Closed-form bounds for a C₁₉H₁₁ radical with one square and four hexagons in the Hubbard model

The molecule is C₁₉H₁₁, with the SMILES [CH]1c2ccccc2-c2cccc3c4c(cc1c23)C=C4. Its 19 carbons, numbered in that order, have one π orbital each, and the 23 bonds are 1–2–…–17, 18–19, 1–16, 2–7, 8–17, 12–17, 13–19 and 14–18. The Hamiltonian is H = −t Σ hᵢⱼ + U Σ nᵢ↑nᵢ↓, where hᵢⱼ = Σσ (c†ᵢσ cⱼσ + h.c.) hops along a bond. Here t = 1 and U = 2, so energies are in units of t.

We bracket E₀, the lowest energy of this finite lattice model with 19 π electrons, from the bond graph and its spectrum. Working figures are rounded, while bounds come from interval arithmetic.

Bounds are rounded outwards (lower ones down, upper ones up), and working figures to the nearest. Gaps and percentages come from the printed bounds.

The graph is bipartite, with the 10 atoms 1, 3, 5, 7, 9, 11, 13, 15, 17 and 18 on one sublattice and nine on the other, so by Lieb's theorem the ground state has spin 1/2. Its adjacency matrix A has one zero eigenvalue, and the others are ±x, where y = x² solves y⁹ − 23y⁸ + 216y⁷ − 1080y⁶ + 3145y⁵ − 5480y⁴ + 5637y³ − 3223y² + 885y − 79 = 0. So x = 2.5845, 2.2474, 1.8879, 1.6687, 1.3191, 1.1626, 1.0491, 0.7536 and 0.4006. Dropping the repulsion gives E₀ ≥ −2Σx ≥ −26.148.

At half filling the repulsion equals Σ(nᵢ − 1)². Give each atom all of its repulsion and half of each hop. Its d neighbours act as one orbital with hopping √d/2, so that star's lowest energy is 0.5 − √(0.25 + d). With 11 of degree 2 and eight of degree 3, E₀ ≥ −11×1.0000 − 8×1.3028 = −21.4224.

Langer and Mattis's bound splits H − 9.5 by spin, into two copies of Tσ + 0.5Σsᵢ(nᵢσ − ½), where Tσ is one spin's hopping and sᵢ = 2nᵢ,−σ − 1 = ±1 is conserved. With s the diagonal matrix of those signs, each is at least −½tr√(A² + 0.25 − 0.5(As + sA)). Changing sign on one sublattice reverses only the last term, so by concavity it can be dropped:
E₀ ≥ 9.5 − tr√(A² + 0.25) ≈ 9.5 − 2(2.6324 + 2.3023 + 1.9530 + 1.7420 + 1.4107 + 1.2656 + 1.1622 + 0.9044 + 0.6407) − 0.5 = −19.0266, and the certified bound is E₀ ≥ −19.027.

For upper bounds, let the two spins fill the negative levels of −A with opposite staggered potentials ±Δ. At Δ = 0.3, with ω = √(x² + Δ²), each eigenvalue ±x contributes −x²/ω to the hopping energy and Δ/ω to the total staggered moment.

x | eigenvalues | ω | x²/ω | Δ/ω
2.5845 | 2 | 2.602 | 2.567 | 0.115
2.2474 | 2 | 2.267 | 2.228 | 0.132
1.8879 | 2 | 1.912 | 1.864 | 0.157
1.6687 | 2 | 1.695 | 1.643 | 0.177
1.3191 | 2 | 1.353 | 1.286 | 0.222
1.1626 | 2 | 1.201 | 1.125 | 0.250
1.0491 | 2 | 1.091 | 1.009 | 0.275
0.7536 | 2 | 0.811 | 0.700 | 0.370
0.4006 | 2 | 0.500 | 0.321 | 0.600
0.0000 | 1 | 0.300 | 0.000 | 1.000

The hopping energy is −25.486, and the moment per atom is m = 0.2945. Each atom's double occupancy is (1 − mᵢ²)/4, and uneven moments only lower the total, so this spin-density wave's repulsion is at most 9.5(1 − m²) ≈ 8.676, and E₀ ≤ −16.810. A self-consistent unrestricted determinant reaches −16.907, with |n↑ − n↓| = 0.61 (18), 0.51 (19), 0.46 (13), 0.35 (15), 0.34 (1), 0.32 (14), 0.26 (11), 0.25 (9), 0.18 (10, 12, 16), 0.17 (3), 0.16 (17), 0.14 (5, 8), 0.13 (6, 7), 0.12 (4) and 0.11 (2) on the atoms in brackets.

A product of singlets puts the six-electron ground state on the hexagons {2, 3, 4, 5, 6, 7} and {8, 9, 10, 11, 12, 17} (at most −5.4094 each) and the two-electron one on 1–16, 13–19 and 14–18 (1 − √5 = −1.2361 each), and leaves one electron on atom 15. The other eight bonds average to zero, so E₀ ≤ −14.527.

With the unrestricted determinant, −19.027 ≤ E₀ ≤ −16.907, a gap of 13% of that state's binding energy from separate atoms. Redoing the closed-form constructions at other U gives:

U | E₀ ≥ | ≤ spin-density wave | ≤ product of singlets | gap to the best of these
0.5 | −24.027 | −23.778 | −19.847 | 1.0%
1 | −22.153 | −21.420 | −17.886 | 3.4%
4 | −14.561 | −10.417 | −9.822 | 40%
8 | −9.553 | −5.596 | −5.512 | 71%
16 | −5.422 | −2.854 | −2.859 | 90%